Three bosons on a ring with a barrier

Three bosons (ħ = m = 1) move in the continuum on a ring of circumference 12, with −6 ≤ x ≤ 6, in the potential v(x) = χ[−0.5, 0.5], where χ is 1 on its interval and 0 elsewhere. They have the Gaussian repulsion w(r) = exp(−r²) along the chord r = (12/π)|sin(πΔx/12)|. E is the lowest level without flux. What does a flux Φ of half a quantum do?

Bounds, including those on one-particle levels, are rounded outwards (lower ones down, upper ones up). Gaps come from the printed numbers.

The lowest one-particle levels are:
Φ | orbital | free wavenumber | energy to first order in v | certified at least
0 | 1 | 0 | 0 + 0.083 | 0.027
0 | 2, 3 | ±(1/6)π | 0.137 + 0.083 ± 0.080 | 0.140, 0.251
0 | 4, 5 | ±(1/3)π | 0.548 + 0.083 ± 0.069 | 0.560, 0.702
½ | 1, 2 | ±(1/12)π | 0.034 + 0.083 ± 0.082 | 0.035, 0.111
Dropping w gives E ≥ 3 × 0.027 = 0.081.

A preliminary trial state gives E ≤ 0.38. Bazley's inequality w ≥ P[P(w + c)⁻¹P]⁻¹P − c holds for any projection P and shift c > 0. If P keeps the orbital products with energy under the cutoff 0.38 + 3c, all others stay at or above 0.38, and a finite matrix gives the bound. Projected singly, the pairs in the orbitals (1,1,1), even or odd under exchange, would trade means for harmonic means:
pair | number | ⟨w⟩ | 1/⟨1/(w + 0.05)⟩ − 0.05
(1,1) even | 3 | 0.200 | 0.029
First order is about 0.081 + 3 × 0.200 ≈ 0.681. The cutoff 0.53 keeps seven states and gives 0.225. The best trial state's main configurations in the first eight orbitals have these uncertified weights.
orbitals | energy | in that matrix's lowest state | in the best trial state
(1,1,1) | 3 × 0.027 = 0.081 | 0.8637 | 0.6121
(1,1,3) | 2 × 0.027 + 0.251 = 0.305 | 0.0436 | 0.1549
(1,2,2) | 0.027 + 2 × 0.140 = 0.307 | 0.0829 | 0.1463
(2,3,4) | 0.140 + 0.251 + 0.560 = 0.951 | left out | 0.0176
(1,3,3) | 0.027 + 2 × 0.251 = 0.529 | 0.0097 | 0.0164
(3,3,3) | 3 × 0.251 = 0.753 | left out | 0.0124
(2,2,5) | 2 × 0.140 + 0.702 = 0.982 | left out | 0.0121
all others | – | 0.0001 | 0.0282

Rayleigh–Ritz gives upper bounds, and gaps are relative to w's effect, 0.292.
c | cutoff | states | lower | upper | gap | time
0.05 | 0.53 | 7 | 0.22 | 0.46 | 82% | 40 ms
0.3 | 1.28 | 24 | 0.341 | 0.388 | 16% | 40 ms
0.7 | 2.48 | 63 | 0.366 | 0.377 | 3.8% | 50 ms
1.5 | 4.88 | 174 | 0.37268 | 0.37307 | 0.13% | 60 ms
3 | 9.38 | 459 | 0.372947 | 0.372963 | 0.0055% | 0.15 s
At the fixed cutoff 4.88, c = 0.075 gives 0.36940, c = 0.75 gives 0.37236, c = 1.5 gives 0.37268 and c = 1.65 gives only the omitted states' 4.88 − 3 × 1.65 = −0.07. Altogether 0.372947 ≤ E ≤ 0.372963.

The same method encloses the other state.
state | bound without w | main orbitals and weight | lower | upper | minus E
lowest level at Φ = ½ | 0.105 | (1,1,1), 47% | 0.416976 | 0.416987 | [0.044013, 0.044040]
The flux raises the ground state by between 0.044013 and 0.044040.

Other repulsions give:
w | ground state at Φ = 0 | at Φ = ½ | shift
0.1 exp(−r²) | [0.13696, 0.13698] | [0.16513, 0.16515] | [0.02815, 0.02819]
0.25 exp(−r²) | [0.19938, 0.19941] | [0.23448, 0.23450] | [0.03507, 0.03512]
0.5 exp(−r²) | [0.27537, 0.27541] | [0.31652, 0.31655] | [0.04111, 0.04118]
1.5 exp(−r²) | [0.43284, 0.43288] | [0.47606, 0.47609] | [0.04318, 0.04325]